Heisenberg network of six spins with a mode that reaches one spin

With Pauli matrices X, Y, Z, and no cut-off on the quanta, whose energy is the unit,
H = h + a†a + gV(a + a†), g = 0.8,
h = 0.25(X₁X₂ + Y₁Y₂ + Z₁Z₂ + X₁X₃ + Y₁Y₃ + Z₁Z₃ + X₁X₆ + Y₁Y₆ + Z₁Z₆ + X₂X₃ + Y₂Y₃ + Z₂Z₃ + X₂X₄ + Y₂Y₄ + Z₂Z₄ + X₂X₅ + Y₂Y₅ + Z₂Z₅ + X₂X₆ + Y₂Y₆ + Z₂Z₆ + X₃X₄ + Y₃Y₄ + Z₃Z₄ + X₃X₅ + Y₃Y₅ + Z₃Z₅ + X₃X₆ + Y₃Y₆ + Z₃Z₆ + X₄X₅ + Y₄Y₅ + Z₄Z₅ + X₄X₆ + Y₄Y₆ + Z₄Z₆ + X₅X₆ + Y₅Y₆ + Z₅Z₆),
V = Z₁.
Enclose the lowest energy E.

Bounds, which may include a small safety margin, are rounded outwards (lower ones down, upper ones up). Gaps come from the printed numbers.

h has the lowest level −2.750. With |A|² = A†A, dropping |a + gV|² leaves h − 0.64V² ≥ −3.390, where
V² = 1.
The bound ignores the commutators
C = [h, V] = 0.5i(X₁Y₂ − Y₁X₂ + X₁Y₃ − Y₁X₃ + X₁Y₆ − Y₁X₆),
D = [V, C] = −X₁X₂ − Y₁Y₂ − X₁X₃ − Y₁Y₃ − X₁X₆ − Y₁Y₆,
C†C = 1.5 − 0.5(Z₁Z₂ + Z₁Z₃ + Z₁Z₆ − X₂X₃ − Y₂Y₃ − X₂X₆ − Y₂Y₆ − X₃X₆ − Y₃Y₆).

Eigenstates have ⟨[H, Va]⟩ = ⟨(C − V)a − gV²⟩ = 0. Adding cg times this and its adjoint turns the square into |a + g(1 − c)V − gcC|², and leaves h − g²[(1 + c²)V² − c(1 − c)D + c²C†C]. Its lowest level, a lower bound on E for any c, is at least −3.229 at c = 0.1, −3.186 at 0.15, −3.168 at 0.2, −3.176 at 0.25 and −3.207 at 0.3 (near the best of eleven values tried, 20 ms in all). For c = 0.2 the operator is
h − 0.6656V² + 0.1024D − 0.0256C†C = −0.704 + 0.1476(X₁X₂ + Y₁Y₂ + X₁X₃ + Y₁Y₃ + X₁X₆ + Y₁Y₆) + 0.2628(Z₁Z₂ + Z₁Z₃ + Z₁Z₆) + 0.2372(X₂X₃ + Y₂Y₃ + X₂X₆ + Y₂Y₆ + X₃X₆ + Y₃Y₆) + 0.25(Z₂Z₃ + X₂X₄ + Y₂Y₄ + Z₂Z₄ + X₂X₅ + Y₂Y₅ + Z₂Z₅ + Z₂Z₆ + X₃X₄ + Y₃Y₄ + Z₃Z₄ + X₃X₅ + Y₃Y₅ + Z₃Z₅ + Z₃Z₆ + X₄X₅ + Y₄Y₅ + Z₄Z₅ + X₄X₆ + Y₄Y₆ + Z₄Z₆ + X₅X₆ + Y₅Y₆ + Z₅Z₆).

The adiabatic bound works with the coordinate q = (a + a†)/2 instead. The zero-point energy of an oscillator of frequency κ gives a†a ≥ (1 − κ²)q² − (1 − κ)/2, and what is left can be minimized at each q. The lowest level of h + 1.6qV is concave in q, so it lies above its chords, and its slope is at most 1.6 in size. At q = 0, ±0.2, …, ±1 it is at least −2.751, −2.822, −3.001, −3.239, −3.506, −3.79. With κ = 0.4 the worst piece is −2.37 − 1.42q + 0.84q² − 0.3, at q ≈ 0.845, so E ≥ −3.271. A finer and wider grid gives −3.270 at κ = 0.4, and a coherent state at q = 0.65 gives E ≤ −2.880.

Ritz gives −2.986 with 1 quantum, −3.041 with 2 and −3.05833 with 4. From below, E ≥ x if every 64×64 pivot Fₙ = h + n − x − (n + 1)g²VFₙ₊₁⁻¹V is positive, where a completed square shows Fₙ ≥ n/2 for large n. With that and Ritz at 16 quanta, E is in [−3.0587655, −3.0587654] (70 ms). Relative to the shift from h's level (≈ 0.309) the gaps are 107% (square), 35% (commutator) and 68% (adiabatic).

uncertified means | h | D | C†C
lowest level at c = 0 | −2.75 | 3.33 | 3.33
at c = 0.2 | −2.74 | 3.15 | 3.31
Ritz state, with ⟨a†a⟩ ≈ 0.24 | −2.57 | 2.51 | 3.31

As g varies, with the lower bounds on the left:
g | square | commutator (c) | adiabatic (κ) | E | coherent state
0.2 | −2.790 | −2.776 (0.2) | −2.781 (0.94) | [−2.767, −2.766] | −2.749
0.4 | −2.910 | −2.853 (0.2) | −2.873 (0.8) | [−2.818, −2.817] | −2.749
0.6 | −3.110 | −2.983 (0.2) | −3.031 (0.55) | [−2.911, −2.910] | −2.750
0.8 | −3.390 | −3.168 (0.2) | −3.270 (0.4) | [−3.059, −3.058] | −2.880
1.2 | −4.190 | −3.730 (0.2) | −4.013 (0.2) | [−3.622, −3.621] | −3.556
1.6 | −5.310 | −4.714 (0.1) | −5.103 (0.1) | [−4.640, −4.639] | −4.626